Is there a gap in a four-state chain with the moves 01 ↔ 02 ↔ 10, 03 ↔ 11 ↔ 30 and 12 ↔ 21 ↔ 22?

Each site of an infinite chain has the states |0⟩, |1⟩, |2⟩, |3⟩, and H = Σhᵢ, where hᵢ acts on 2 consecutive sites as P₁ + P₂ + P₃ + P₄, with orthogonal projectors on
P₁: |01⟩ − |02⟩ + 2|10⟩
P₂: |03⟩ − 2|11⟩ − |30⟩
P₃: 3|12⟩ − |21⟩ − |22⟩
P₄: |13⟩
Bound Δ, the infimum of the positive spectrum over all finite defects and domain walls between zero-energy states.

All bounds are rounded outwards (lower ones down, upper ones up).

The moves conserve the count N(1) + N(2) + 2N(3). Up to period 3, the repeating patterns on which no term acts are 0, 3, 23 and 233.

On 3 sites, h₁+h₂ splits the strings on which it acts into connected classes:
001 002 010 020 100: [[1,−1,2,0,0], [−1,1,−2,0,0], [2,−2,5,−1,2], [0,0,−1,1,−2], [0,0,2,−2,4]]/6, eigenvalues 0 (×3), 2/3, 4/3
the 10 strings connected to 003: characteristic polynomial x⁴(2376x⁶ − 14256x⁵ + 33114x⁴ − 37416x³ + 21157x² − 5498x + 474), eigenvalues 0 (×4), 0.163, 0.511, 0.649, 1.35, …
the 19 strings connected to 013: eigenvalues 0 (×7), 0.119, 0.153, 0.626, 0.729, …
033 113 303 311 330: [[1,−2,−1,0,0], [−2,10,2,0,0], [−1,2,2,−2,−1], [0,0,−2,4,2], [0,0,−1,2,1]]/6, eigenvalues 0 (×2), 1/6, 1, 11/6
120 201 202 210 220: [[54,0,0,−18,−18], [0,11,−11,22,0], [0,−11,11,−22,0], [−18,22,−22,50,6], [−18,0,0,6,6]]/66, characteristic polynomial x³(33x² − 66x + 31), eigenvalues 0 (×3), (33 − √66)/33, (33 + √66)/33
123 213 223: [[9,−3,−3], [−3,12,1], [−3,1,1]]/11, characteristic polynomial x(11x² − 22x + 10), eigenvalues 0, (11 − √11)/11, (11 + √11)/11
131 (and 3 more with this spectrum): 1
312 321 322: [[9,−3,−3], [−3,1,1], [−3,1,1]]/11, eigenvalues 0 (×2), 1

Lower bounds. Let εₘ be the least nonzero level of m consecutive terms with open ends. Terms more than 1 apart commute, so their products are ≥ 0, and ‖h‖ ≤ 1. Squaring the block and adding its translates, as Knabe did, then gives Δ ≥ (mεₘ − 1)/(m − 1), which no length below makes positive. A semidefinite program also looks for a γ for which H² − γH splits into positive m-term pieces and positive distant products, so Δ ≥ γ.
m | largest matrix | εₘ ≥ | in the class of | unknowns in the program | γ | seconds
2 | 19 | 0.1188 | 013 | 4 | fails (≈ −0.73) | 0.02
3 | 63 | 0.0142 | 0033 | 119 | fails (≈ −0.17) | 0.1
4 | 238 | 0.00247 | 00133 | – | not run | 0.3

Upper bounds. H maps a finite defect in such patterns only to other shapes and positions of it, and any positive level among these is at least Δ (z is the Bloch phase per step, tried at ±1). A search of hundreds of defects for low levels gave these examples:
- …333 12 333…, …333 21 333… and …333 22 333… form a closed class, which stays in place. On it 11H = [[9,−3,−3], [−3,12,1], [−3,1,1]]. Here there is 1 zero mode, and the next level is (11 − √11)/11 ≤ 0.6985.
- …000 1 000… and …000 2 000… form a closed class, which travels in steps of 1. On it 6H = [[5+2z+2z⁻¹,−1−2z⁻¹], [−1−2z,1]]. At z = −1 there is 1 zero mode, and the next level is 1/3.
- …333 0 333… and …333 11 333… form a closed class, which travels in steps of 1. On it 6H = [[2−z−z⁻¹,2−2z⁻¹], [2−2z,10]]. Its rank is 1 at z = 1, with null vector (1, 0), but 2 at z = −1. So a band rises continuously from zero, as about 0.10 times the squared change in wave number.

Hence Δ = 0, and no block of any length could give a positive bound.